Two-sided bounds for a Dirac particle in a Woods–Saxon well

In the continuum in three dimensions (ħ = c = 1, unit mass), the radial Dirac equations are G′ + κG/r = (1 + E − V)F and F′ − κF/r = (1 − E + V)G, with V = −1.2/(1 + e^(r − 10)). Bound the lowest level above −1 for κ = −1 (1s1/2), κ = −2 (2p3/2) and κ = 1 (2p1/2). Errors are relative to the binding energy 1 − E.

Bounds are rounded outwards (lower ones down, upper ones up). Errors come from the printed numbers.

Eliminating F shows that Q = ∫[(G′ + κG/r)²/(1 + E − V) + (1 − E + V)G²] dr vanishes on an eigenfunction. Its denominator is positive for E > −1, as V ≤ 0. Completing the square with any guess y(r) for −F/G gives Q ≥ ∫(1 + y²)(L − E)G² dr, where L = V + (1 − y² + y′ − 2κy/r)/(1 + y²). So E ≥ inf L. Since Q falls as E rises, any G with Q < 0 at a trial energy under 1 puts a level below it (Talman's minimax). Averages are taken in G². From a simple start, and with coefficients from convex optimization, each step adds the term that does best and can be rounded and proved in interval arithmetic, with near ties going to the shorter formula. A few of the others, picked by rank, are compared with it, using unrounded and uncertified optima. The tables give L at a few radii, the lower bound's error, and the time to round and prove it. Errors are measured from the middle of a validated node count's interval.

Take κ = −1 (1s1/2).
1. With y = 0.1, L = V + (0.99 + 0.2/r)/1.01 ≥ −0.173, tightest at r ≈ 5.0.
2. Adding r/√(400 + r²) removes 49% of the error. That gain would be 93% as large with e^(−0.05r) and 20% with r/(0.25 + r²). The constant drops out. With y = 0.5r/√(400 + r²), y′ + 2y/r = (600 + r²)/(400 + r²)^(3/2) and L ≥ −0.152, tightest at r ≈ 5.5.
3. Adding r/(100 + r²) removes 47% of the error. That gain would be 97% as large with r/√(100 + r²) and under 1% with e^(−r). With y = 1.15r/√(400 + r²) − 3.8r/(100 + r²), y′ + 2y/r = 2.3(600 + r²)/(400 + r²)^(3/2) − 3.8(300 + r²)/(100 + r²)² and L ≥ −0.142, tightest at r ≈ 0 and 5.7.
4. Adding r e^(−0.05r) removes 47% of the error. That gain would be 7.9% as large with a constant and 7.9% with r/(0.2 + r). The term r/√(400 + r²) drops out. With y = −19r/(100 + r²) + 0.2317r e^(−0.05r), y′ + 2y/r = −19(300 + r²)/(100 + r²)² + 0.011585(60 − r)e^(−0.05r) and L ≥ −0.1366, tightest at r ≈ 3.0 and 6.6.
A node count gives −0.13050 < E < −0.13049.
step | L(1) | L(2.6) | L(4.3) | L(6.2) | L(8) | error | time
1 | −0.022 | −0.143 | −0.170 | −0.162 | −0.052 | 3.8% | 30 ms
2 | −0.126 | −0.134 | −0.146 | −0.149 | −0.059 | 1.9% | 90 ms
3 | −0.141 | −0.138 | −0.138 | −0.140 | −0.072 | 1.0% | 0.2 s
4 | −0.1125 | −0.1358 | −0.1334 | −0.1359 | −0.1048 | 0.54% | 0.2 s
G = r e^(−0.4r) has ⟨V⟩ ≈ −1.17001 and ⟨0.4²/(0.908 − V)⟩ ≈ 0.07744, whose sum is below −1.092, so E ≤ −0.092 (3.4%). G = r e^(−0.0373r²) has ⟨V⟩ ≈ −1.183094 and ⟨(0.0746r)²/(0.8725 − V)⟩ ≈ 0.055583, whose sum is below −1.1275, so E ≤ −0.1275 (0.26%). The Schrödinger equation gives about −0.1305407, rest mass included, which only the node count excludes.

Take κ = −2 (2p3/2).
1. With y = 0.2, L = V + (0.96 + 0.8/r)/1.04 ≥ −0.128, tightest at r ≈ 6.0.
2. Adding r e^(−0.5r) removes 46% of the error. That gain would be about as large with r/√(400 + r²). With y = 0.3 − 0.33r e^(−0.5r), y′ + 4y/r = 1.2/r + 0.165(r − 10)e^(−0.5r) and L ≥ −0.1, tightest at r ≈ 6.5.
3. Adding r e^(−0.2r) removes 42% of the error. That gain would be 78% as large with r/(25 + r²). With y = 0.8 − 0.3r e^(−0.5r) − 0.278r e^(−0.2r), y′ + 4y/r = 3.2/r + 0.15(r − 10)e^(−0.5r) + 0.0556(r − 25)e^(−0.2r) and L ≥ −0.086, tightest at r ≈ 3.5 and 6.5.
A node count gives −0.06656 < E < −0.06655.
step | L(2) | L(3.7) | L(5.3) | L(7) | L(9) | error | time
1 | 0.108 | −0.067 | −0.121 | −0.110 | 0.131 | 5.8% | 30 ms
2 | −0.092 | −0.062 | −0.083 | −0.095 | 0.112 | 3.1% | 0.1 s
3 | 0.008 | −0.085 | −0.081 | −0.082 | 0.081 | 1.8% | 0.2 s
G = r² e^(−0.52r) has ⟨V⟩ ≈ −1.14900 and ⟨0.52²/(0.98 − V)⟩ ≈ 0.12804, whose sum is below −1.02, so E ≤ −0.02 (4.4%). G = r² e^(−0.044r²) has ⟨V⟩ ≈ −1.169294 and ⟨(0.088r)²/(0.9376 − V)⟩ ≈ 0.106850, whose sum is below −1.0624, so E ≤ −0.0624 (0.39%).

Take κ = 1 (2p1/2).
1. With y = −1.4/r + 0.15, y′ − 2y/r = 4.2/r² − 0.3/r and L ≥ −0.127, tightest at r ≈ 5.8.
2. Adding r/√(400 + r²) removes 71% of the error. That gain would be 95% as large with r/(400 + r²). With y = −0.9/r − 0.28 + 1.35r/√(400 + r²), y′ − 2y/r = 2.7/r² + 0.56/r − 2.7(200 + r²)/(400 + r²)^(3/2) and L ≥ −0.086, tightest at r ≈ 2.8 and 6.5.
A node count gives −0.06917 < E < −0.06916.
step | L(2) | L(3.6) | L(5.2) | L(6.9) | L(9) | error | time
1 | 0.027 | −0.078 | −0.122 | −0.109 | 0.141 | 5.4% | 0.1 s
2 | −0.069 | −0.082 | −0.079 | −0.083 | 0.087 | 1.6% | 0.2 s
G = r² e^(−0.52r) has ⟨V⟩ ≈ −1.14900 and ⟨(3/r − 0.52)²/(0.977 − V)⟩ ≈ 0.12495, whose sum is below −1.023, so E ≤ −0.023 (4.3%). G = r² e^(−0.0433r²) has ⟨V⟩ ≈ −1.167753 and ⟨(3/r − 0.0866r)²/(0.935 − V)⟩ ≈ 0.102656, whose sum is below −1.065, so E ≤ −0.065 (0.39%).

Without the node counts, the best bounds above put E(−2) − E(−1) between 0.041 and 0.075, and E(1) − E(−2) between −0.024 and 0.021, which leaves the sign of this spin–orbit splitting open.